Free energy of a mixed-spin Heisenberg cluster of six sites

Quantum spins a, b, c, e, f of size 3/2 and d of size 1 have H = ΣJ S·S′ = −2 (a·c + a·e + b·c) + a·d + b·d + c·d + d·f. With ħ and Boltzmann's constant 1, bound F = −T ln Z at T = 5.

Bounds are rounded outwards (lower ones down, upper ones up), and the gaps between them come from the printed numbers.

There are 4⁵ × 3 = 3072 states. With X = S(S + 1) = 15/4 and 2, the means mₙ of Hⁿ over them are m₁ = 0, m₂ = ΣJ²XX′/3 = (3×4×(15/4)² + 4×2×(15/4))/3 = 265/4 and, with two triangles, acd and bcd, m₃ = (2/3)ΣΠ(JX) − ΣJ³XX′/6 = (2/3)(−2×225/4) − (−615/2)/6 = −95/4. Exact integer traces give the next ones as 183265/16, −91935/8, 181345105/64, −302198645/64.

Adding angular momenta, −2 c·(a + b) ≥ −9, d·(a + b + c + f) ≥ −7 and −2 a·e ≥ −9/2, so H ≥ −41/2. Likewise −2 c·(a + b) ≤ 12, d·(a + b + c + f) ≤ 6 and −2 a·e ≤ 15/2, so H ≤ 51/2.

Z/3072 is the mean over the spectrum of φ(x) = exp(−(1/5)x), whose derivatives alternate in sign. A Gauss, Radau or Lobatto rule replaces the spectrum by a few weighted nodes with the same first K moments. It fixes none, one or both of those two ends as nodes, and the others are the roots of an orthogonal polynomial. By Hermite's remainder it overestimates Z if it has a node at −41/2, and otherwise underestimates it.
K = 2: Radau gives (265/1946) φ(−41/2) + 0.8638 φ(265/82) ≈ 8.217 + 0.453, so F ≥ −50.950.
   Radau gives 0.90754 φ(−265/102) + (265/2866) φ(51/2) ≈ 1.5259 + 0.0006, so F ≤ −42.265.
K = 3: Lobatto gives 0.08795 φ(−41/2) + 0.8678 φ(710/913) + 0.04424 φ(51/2) ≈ 5.307 + 0.743 + 0.0003, so F ≥ −49.151.
   Gauss, from the roots of 212x² + 76x − 14045, gives 0.48899 φ(−8.3206) + 0.5110 φ(7.962) ≈ 2.5824 + 0.1040, so F ≤ −45.091.
K = 4: Radau, from the roots of 29396x² − 174624x − 1349095, gives 0.04103 φ(−41/2) + 0.6152 φ(−4.427) + 0.3438 φ(10.37) ≈ 2.476 + 1.491 + 0.043, so F ≥ −47.095.
   Radau, from the roots of 251492x² + 1241776x − 13669395, gives 0.362635 φ(−10.2437) + 0.6209 φ(5.306) + 0.01648 φ(51/2) ≈ 2.813 + 0.215 + 0.0001, so F ≤ −45.690.
K = 5: Lobatto, from the roots of x² − 1.686086x − 49.20222, gives 0.030559 φ(−41/2) + 0.5086061 φ(−6.221866) + 0.4525 φ(7.908) + 0.008337 φ(51/2) ≈ 1.8439 + 1.7652 + 0.0931 + 0.0001, so F ≥ −46.696.
   Gauss, from the roots of x³ + 0.8236769x² − 172.5962x − 30.81859, gives 0.1830505 φ(−13.46855) + 0.6161 φ(−0.1784) + 0.2008 φ(12.82) ≈ 2.7067 + 0.6385 + 0.0155, so F ≤ −46.211.
K = 6: Radau, from the roots of x³ − 7.923654x² − 120.6336x + 370.6299, gives 0.019564 φ(−41/2) + 0.31418 φ(−9.3099) + 0.5389 φ(2.748) + 0.1274 φ(14.49) ≈ 1.1805 + 2.0222 + 0.3110 + 0.0070, so F ≥ −46.444.
   Radau, from the roots of x³ + 6.44195x² − 144.855x − 336.190, gives 0.132113 φ(−14.7276) + 0.5691 φ(−2.181) + 0.2948 φ(10.47) + 0.003993 φ(51/2) ≈ 2.5129 + 0.8803 + 0.0363 + 2×10⁻⁵, so F ≤ −46.312.

Twenty traces took 7 s. Gaps are relative to −T ln 3072 − F, which is 6.23 at the last row's midpoint, and K = 11 is skipped.
K | F ≥ | F ≤ | gap
6 | −46.444 | −46.312 | 2.1%
7 | −46.407 | −46.372 | 0.56%
8 | −46.3886 | −46.3809 | 0.12%
9 | −46.3864 | −46.3847 | 0.027%
10 | −46.38552 | −46.38522 | 0.0048%
12 | −46.3854091 | −46.3854010 | 0.00013%
13 | −46.3854067 | −46.3854054 | 2.1×10⁻⁵%
For the lower bound at K = 6, the bond-by-bond floor −47/2 gives −46.493, and the floor −20.44 from a certified diagonalization gives −46.443.

The susceptibility has χT = tr M²e^(−H/T)/Z, with M = ΣSᶻ. The same rules bound that trace, on the spectrum weighted by M², and it is divided by the opposite bound on Z. The mean of M² over all states is ΣX/3 = 83/12, that of M²H is (2/9)ΣJXX′ = −145/12, and higher powers of H give 23135/48, −7000/3, 5585065/64, −124089535/192. With K = 12:
T | F ≥ | F ≤ | χT ≥ | χT ≤
20 | −162.259 | −162.258 | 7.545 | 7.546
10 | −83.581 | −83.580 | 8.197 | 8.198
5 | −46.386 | −46.385 | 9.431 | 9.432
5/2 | −30.567 | −30.563 | 11.26 | 11.30
5/4 | −24.61 | −24.48 | 12.34 | 14.65